A donor in a flat parabolic wire

The confinement has ω_x = 0.1. In effective atomic units and without spin, H = ½p² + 0.005x² − 1/r. Enclose E, the second level with odd parity under x → −x and even parity under y → −y, in the 2D continuum.

Bounds, including intermediate ones, are rounded outwards (lower ones down, upper ones up), and each ε up to which W ≥ 0 is proved is rounded down. Gaps and percentages come from the printed numbers.

Expanded, H = H₀ − 1/r with H₀ = ½p² + 0.005x². Its normal modes have Ω = 0.1 along x, with one quantum of 0.1 for the odd parity, and motion along y is free. So its spectrum in the sector starts at E₀ = 0.15.

Dropping the harmonic terms leaves the Coulomb level n = 5/2, so E ≥ −2/25. Giving 0.365p² to the attraction puts its level n = 5/2 at −0.08/0.73. Then H₀ − 0.365p² starts at 0.15·√0.27 ≥ 0.0779. Together, E ≥ −0.0317.

To prove E ≥ ε, show that H − ε has at most one negative eigenvalue. For a share t of the kinetic energy, write H − ε = [t(p² + λ²)/2 − 1/r] + W. The bracket is diagonal in the Sturmians, which are Coulomb functions with the common exponent λ and ⟨1/r⟩ = 1. Its entries are tλn − 1, with n = radial nodes + |m| + ½, so only the first few are negative. If W ≥ 0, then W ≥ WP(PWP)⁻¹PW for any projector P (Aronszajn), and with P on a few Sturmians that leaves a finite matrix. For one function φ, with w = ⟨s, Wφ⟩ on each Sturmian s, the determinant changes sign, so that one negative eigenvalue is lifted, if ⟨φ, Wφ⟩ + Σw²/(tλn − 1) < 0. Sturmians left out of a table have w = 0.

Take t = 0.45, λ = 0.7 and ε = 0. Then H₀ − 0.225p² starts at 0.15·√0.55 ≥ 0.11124. That is at least ε + tλ²/2 = 0.11025, so W ≥ 0. For the single Sturmian φ with n, abs(m) = 5/2, 1,
  Wφ = [0.9625/r − 0.245 + 0.005x²]φ.
The table has each operator's element between s and φ at λ = 1. By scaling, w is their sum with the weights −0.245/0.7 = −0.35 and 0.005/0.7³ ≈ 0.0145773, plus 0.9625 for s = φ.
s (n, abs(m)) | overlap | x² | w | tλn − 1 | w²/(tλn − 1)
3/2, 1 | −√3/2 | −45√3/8 | 0.1611 | −0.5275 | −0.04920
5/2, 1 | 5/2 | 225/8 | 0.4975 | −0.2125 | −1.165
7/2, 1 | −√2 | −405√2/16 | −0.02685 | 0.1025 | 0.007033
7/2, 3 | 0 | −35√30/16 | −0.1747 | 0.1025 | 0.2978
9/2, 1 | 0 | 63√30/16 | 0.3144 | 0.4175 | 0.2368
9/2, 3 | 0 | 13√210/16 | 0.1716 | 0.4175 | 0.07053
11/2, 1 | 0 | −9√5/4 | −0.07334 | 0.7325 | 0.007343
11/2, 3 | 0 | −√210/4 | −0.05281 | 0.7325 | 0.0038
The last column and ⟨φ, Wφ⟩ = 0.4975 add up to −0.093 < 0. That lifts one of the two negative eigenvalues, so E ≥ 0.

Now P takes all Sturmians with n ≤ N. The upper bound is Rayleigh–Ritz's in the same shells, with its own λ, and both are checked in interval arithmetic.
N | functions | λ | t | lower | upper | gap/binding | seconds, given λ
5/2 | 2 | 0.6 | 0.49 | 0.018 | 0.109 | 0.84 | 0.01
7/2 | 4 | 0.75 | 0.327 | 0.031 | 0.064 | 0.31 | 0.01
11/2 | 9 | 0.6 | 0.418 | 0.0388 | 0.0459 | 0.066 | 0.01
15/2 | 16 | 0.8 | 0.27 | 0.04117 | 0.04287 | 0.016 | 0.01
21/2 | 30 | 0.8 | 0.269 | 0.04190 | 0.04215 | 0.0023 | 0.02
29/2 | 56 | 0.8 | 0.269 | 0.0420279 | 0.0420379 | 9.3e-5 | 0.02
41/2 | 110 | 1 | 0.186 | 0.04203330 | 0.042033482 | 1.7e-6 | 0.04
57/2 | 210 | 1 | 0.18 | 0.04203343459 | 0.04203343536 | 7.1e-9 | 0.06
The binding energy obeys 0.10796656464 ≤ E₀ − E ≤ 0.10796656541, and relative gaps use its lower end. The earlier lower bounds fall short of the best upper one by 113% (free atom), 68% (shared kinetic energy) and 39% (one-function projection). For a host like GaAs (mass 0.067, permittivity 12.5) the energy unit is 11.7 meV, so this level lies about 1.26 meV below E₀.

Perturbation theory from −2/25 adds 45/128 at first order, and −1.554 (|m| = 1) and −0.5304 (|m| = 3) at second order. Its total, −1.81, is below the best lower bound by 1720% of the binding energy.

Keeping only the lowest angular momenta, at N = 29/2 and the same λ, with t searched afresh:
max abs(m) | its weight in ψ at N = 57/2 (uncertified) | lower | upper
1 | 0.4914 | 0.020 | 0.085
3 | 0.4302 | 0.0376 | 0.053
5 | 0.0672 | 0.0408 | 0.0444
7 | 0.0096 | 0.04175 | 0.04252
9 | 0.0014 | 0.041960 | 0.04214

At N = 29/2 and λ = 0.8, a small t leaves more Sturmians with tλn < 1, and a large t makes W ≥ 0 fail sooner:
t | 1/(tλ) | W ≥ 0 is proved up to ε = | lower
0.03 | 41.7 | 0.1381 | none found
0.07 | 17.9 | 0.1222 | none found
0.1 | 12.5 | 0.1103 | 0.04177
0.269 | 4.65 | 0.0421 | 0.0420279
0.53 | 2.36 | −0.0668 | −0.067

The best Ritz function's moments (uncertified) are ⟨1/r⟩ ≈ 0.195, ⟨x²⟩ ≈ 14.0 and ⟨y²⟩ ≈ 42.4.

Other levels, bounded the same way:
sector | level | lower | upper | level − E ≥ | ≤
even in x, even in y | 1 | −1.99907 | −1.99906 | −2.04111 | −2.04109
even in x, odd in y | 1 | −0.21013 | −0.21011 | −0.25217 | −0.25214
odd in x, odd in y | 1 | −0.00127 | −0.00126 | −0.04331 | −0.04329
odd in x, even in y | 1 | −0.18765 | −0.18763 | −0.22969 | −0.22966

Varying a factor on the confining frequencies:
factor | E₀ | binding at least | at most
0.3 | 0.045 | 0.10134 | 0.10135
0.7 | 0.105 | 0.10524 | 0.10525
1 | 0.15 | 0.10796 | 0.10797
1.4 | 0.21 | 0.11224 | 0.11225